Moment hierarchy for the spin-1/2 Heisenberg model on the pendant-spin Cairo pentagonal lattice, J = (1, 1, 1, 1)

Spins 1/2 sit on the infinite Cairo pentagonal lattice with one extra site hanging from every site. Its 2D cell has twelve sites (A1, A2, B1 to B4, C1, C2, D1 to D4), and B3(1,0) is B3 shifted by (1,0) cells. Each cell's 16 bonds form four symmetry classes:
class 1, J₁ = 1: A1–B1, A1–B2, A1–B3(1,0), A1–B4, A2–B1(0,1), A2–B2(−1,1), A2–B3, A2–B4 (making a connected net)
class 2, J₂ = 1: B1–B3, B2–B4(0,−1) (making dimers)
class 3, J₃ = 1: A1–C1, A2–C2 (to the pendant sites, making dimers)
class 4, J₄ = 1: B1–D3, B2–D4, B3–D1, B4–D2 (to the pendant sites, making dimers)
H = Σ J Sᵢ·Sⱼ counts each bond once, with ħ = 1. Bound the ground-state energy per site, e.

Bounds and proved ranges are rounded outwards (lower ends down, upper ends up), and a tiny safety margin can shift even round values. Gaps and percentages come from the printed numbers.

Let c₁, c₂, c₃, c₄ be the means of ⟨S·S⟩ over each class. Then e = (2/3)c₁ + (1/6)c₂ + (1/6)c₃ + (1/3)c₄. Squares give a first bound. Their four-spin terms cancel by S×S = iS, and an unbonded pair is given its extreme S·S.
Let S be A1's spin, and L₁ the sum over B1, B2, B3(1,0), B4 and L₃ the spin of C1. For U = −2.01 S − 0.2 L₁ − 0.5 L₃ + iS×(0.41 L₁ + L₃) and V = 1.01 + S·(0.41 L₁ + L₃),
  0 ≤ U†·U + V² = 4.050175 + 2.9483 S·L₁ + 6.05 S·L₃ + 0.166075 L₁² + 0.815 L₁·L₃ + L₃².
On average S·L₁ = 4c₁, S·L₃ = c₃, L₁² ≤ 6, L₁·L₃ ≤ 1 and L₃² = 0.75, so 11.7932 c₁ + 6.05 c₃ ≥ −6.611625.
Let S be B1's spin, and L₁ the sum over A1, A2(0,−1), L₂ the spin of B3 and L₄ the spin of D3. For U = −1.88 S − 0.21 L₁ − 0.21 L₂ − 0.5 L₄ + iS×(0.43 L₁ + 0.41 L₂ + L₄) and V = 0.94 + S·(0.43 L₁ + 0.41 L₂ + L₄),
  0 ≤ U†·U + V² = 3.5344 + 2.8493 S·L₁ + 2.7617 S·L₂ + 5.52 S·L₄ + 0.182775 L₁² + 0.35265 L₁·L₂ + 0.855 L₁·L₄ + 0.170175 L₂² + 0.825 L₂·L₄ + L₄².
On average S·L₁ = 2c₁, S·L₂ = c₂, S·L₄ = c₄, L₁² ≤ 2, L₁·L₂ ≤ 0.5, L₁·L₄ ≤ 0.5, L₂² = 0.75, L₂·L₄ ≤ 0.25 and L₄² = 0.75, so 5.6986 c₁ + 2.7617 c₂ + 5.52 c₄ ≥ −35761/6400.
Multiplying by 0.02737 and 0.06035 and adding gives e ≥ −0.51818 + R, with the remainder R = −0.00003 c₁ − 0.000002 c₂ + 0.00108 c₃ + 0.00021 c₄ (rounded away from zero). Since c₁ ≤ 1/4, c₂ ≤ 1/4, c₃ ≥ −3/4 and c₄ ≥ −3/4, R ≥ −0.00098. So e ≥ −0.5192.

Any state bounds e from above. These repeat a unit along the given cell vectors, perhaps with commuting or disjoint gates on top, so that interval arithmetic can evaluate them on the infinite lattice.
optimized unit | repeated by | e ≤
24 unentangled spins | (1,1) (1,−1) | −0.2845
24 spins with 32 commuting gates exp(−iθSᶻSᶻ), one a bond, in local axes | (1,1) (1,−1) | −0.4117
one 14-site and one 10-site cluster | (1,0) (0,2) | −0.4282
one 14-site and one 10-site cluster joined by four 4-site gates | (1,0) (0,2) | −0.4432

The matrix ⟨P†Q⟩ over any list of operators is positive semidefinite in every state. A ground state averaged over symmetries keeps its energy, so entries can be equated under translations and 8 point operations, and many vanish or coincide by spin symmetries and time reversal. Optimizing over the remaining entries, or moments, is a semidefinite program, whose dual certificate is verified in interval arithmetic. Lists are centred on A1, B1, C1 and D1, with 1 included, and reach is the sum of an operator's sites' distances from the centre, in bonds. For example, with A1, B1, C1 as sites 0 to 2, the matrix's real part, summed over components, includes
P \ Q | S₀ | S₁ | S₂ | iS₀×S₁ | iS₀×S₂
S₀ | 3/4 | c₁ | c₃ | −c₁ | −c₃
S₁ | c₁ | 3/4 | ⟨S₁·S₂⟩ | c₁ | 0
S₂ | c₃ | ⟨S₁·S₂⟩ | 3/4 | 0 | c₃
iS₀×S₁ | −c₁ | c₁ | 0 | 3/8 − (1/2)c₁ | (1/2)⟨S₁·S₂⟩
iS₀×S₂ | −c₃ | 0 | c₃ | (1/2)⟨S₁·S₂⟩ | 3/8 − (1/2)c₃

rung | operators added (how many at each centre) | moments | e ≥ | relative gap to −0.4432 | uncertified c₁, c₂, c₃, c₄ | seconds
1 | Sᵢ to reach 1 (6+5+2+2) | 11 | −1.0001 | 126% | −0.75, −0.75, −0.75, −0.75 | <0.1
2 | Sᵢ to reach 3 (38+36+18+16) | 107 | −0.8536 | 93% | −0.53, −0.75, −0.75, −0.75 | <0.1
3 | Sᵢ·Sⱼ on bonds to reach 4 (21+18+5+4) | 163 | −0.6048 | 36% | −0.34, −0.46, −0.60, −0.60 | <0.1
4 | Sᵢ×Sⱼ on bonds to reach 5 (41+38+17+15) | 440 | −0.4692 | 5.9% | −0.22, −0.24, −0.53, −0.57 | 0.3
5 | rank-2 SᵢSⱼ on bonds to reach 4 (21+18+5+4) | 440 | −0.4692 | 5.9% | −0.22, −0.24, −0.53, −0.57 | 0.3
6 | products of spins two steps apart to reach 2 (66+51+12+9) | 1143 | −0.4678 | 5.6% | −0.22, −0.24, −0.54, −0.58 | 1
7 | three-spin products to reach 2 (40+24+0+0) | 1323 | −0.4653 | 5.0% | −0.21, −0.23, −0.55, −0.59 | 2
8 | Sᵢ to reach 6 (146+143+102+98); Sᵢ·Sⱼ on bonds to reach 6 (45+43+21+18); Sᵢ×Sⱼ on bonds to reach 6 (45+43+21+18); rank-2 SᵢSⱼ on bonds to reach 6 (45+43+21+18); products of spins two steps apart to reach 3 (90+69+12+9); three-spin products to reach 3 (88+68+16+12) | 4468 | −0.4636 | 4.6% | −0.21, −0.22, −0.56, −0.59 | 44
Rank 2 is the symmetric traceless part of the tensor product, and pairs two steps apart get all three products. Three-spin products live on connected triples, as Sᵢ(Sⱼ·Sₖ) and Sᵢ·(Sⱼ×Sₖ). The levels of a two-arm star require c₂ + c₄ ≥ −1, but rungs 1, 2 and 3 have −1.50, −1.50 and −1.06. Rung 4 has −0.81.

Starting from rung 7's −0.4653, each group of operators is either dropped or extended by one shell, and the extensions' gains were used to choose rung 8:
operators | e ≥ if dropped | next reach (how many) | moments | e ≥ if extended
Sᵢ | −0.4758 | 4 (66+63+38+36) | 1866 | −0.4650
Sᵢ·Sⱼ on bonds | −0.4654 | 5 (41+38+17+15) | 1544 | −0.4653
Sᵢ×Sⱼ on bonds | −0.4745 | 6 (45+43+21+18) | 1425 | −0.4653
rank-2 SᵢSⱼ on bonds | −0.4653 | 5 (41+38+17+15) | 1544 | −0.4653
products of spins two steps apart | −0.4666 | 3 (90+69+12+9) | 1492 | −0.4653
three-spin products | −0.4678 | 3 (88+68+16+12) | 1547 | −0.4643
Dropping Sᵢ costs most, 0.0105 or 48% of that rung's gap. Of the extensions that were run, that of three-spin products gains most, 0.001 or 4.5% of that rung's gap. Adding Sᵢ·Sⱼ on bonds gained 0.2488 at first, but only 0.0001 of that is lost by dropping them now.

Rung 8 raises the −0.5192 worked out above to −0.4636, with a separate certificate that isn't printed. So −0.4636 ≤ e ≤ −0.4432, which is 0.1587 to 0.1791 below the unentangled state's −0.2845. Diagonalizing 12 sites with periods (1,0) (0,1) gives an uncertified −0.4459. Minimizing and maximizing a mean under rung 7 and e ≤ −0.4432 bounds it too.
symmetry-averaged mean | rung 8, uncertified | best trial state | proved range
c₁ | −0.205 | −0.140 | −0.302 to −0.096
c₂ | −0.223 | −0.194 | −0.469 to 0.052
c₃ | −0.555 | −0.626 | not run
c₄ | −0.591 | −0.640 | −0.708 to −0.392
S·S on A1–D2 (2 steps) | 0.157 | not run | 0.053 to 0.215
S·S on A1–B3 (2 steps) | 0.059 | not run | −0.127 to 0.162
S·S on A1–D1 (3 steps) | −0.063 | not run | −0.240 to 0.166
S·S on A1–C2 (3 steps) | −0.045 | not run | not run
S·S on A1–D2(1,0) (4 steps) | −0.0003 | not run | not run

At other values of J₃, rung 7 and a state with commuting gates, its repeating unit and angles chosen afresh for each row, give these bounds, beside the rung's uncertified means:
J₃ | e ≥ | e ≤ | relative gap | c₁ | c₂ | c₃ | c₄ | S·S on A1–D2
0.25 | −0.4061 | −0.3601 | 13% | −0.27 | −0.22 | −0.37 | −0.52 | 0.18
0.5 | −0.4234 | −0.3742 | 13% | −0.25 | −0.22 | −0.45 | −0.55 | 0.18
0.75 | −0.4433 | −0.3915 | 13% | −0.23 | −0.23 | −0.51 | −0.57 | 0.17
1.25 | −0.4889 | −0.4342 | 13% | −0.19 | −0.23 | −0.58 | −0.60 | 0.15
1.5 | −0.5138 | −0.4588 | 12% | −0.18 | −0.23 | −0.61 | −0.61 | 0.14
2 | −0.5665 | −0.5122 | 11% | −0.15 | −0.24 | −0.65 | −0.63 | 0.12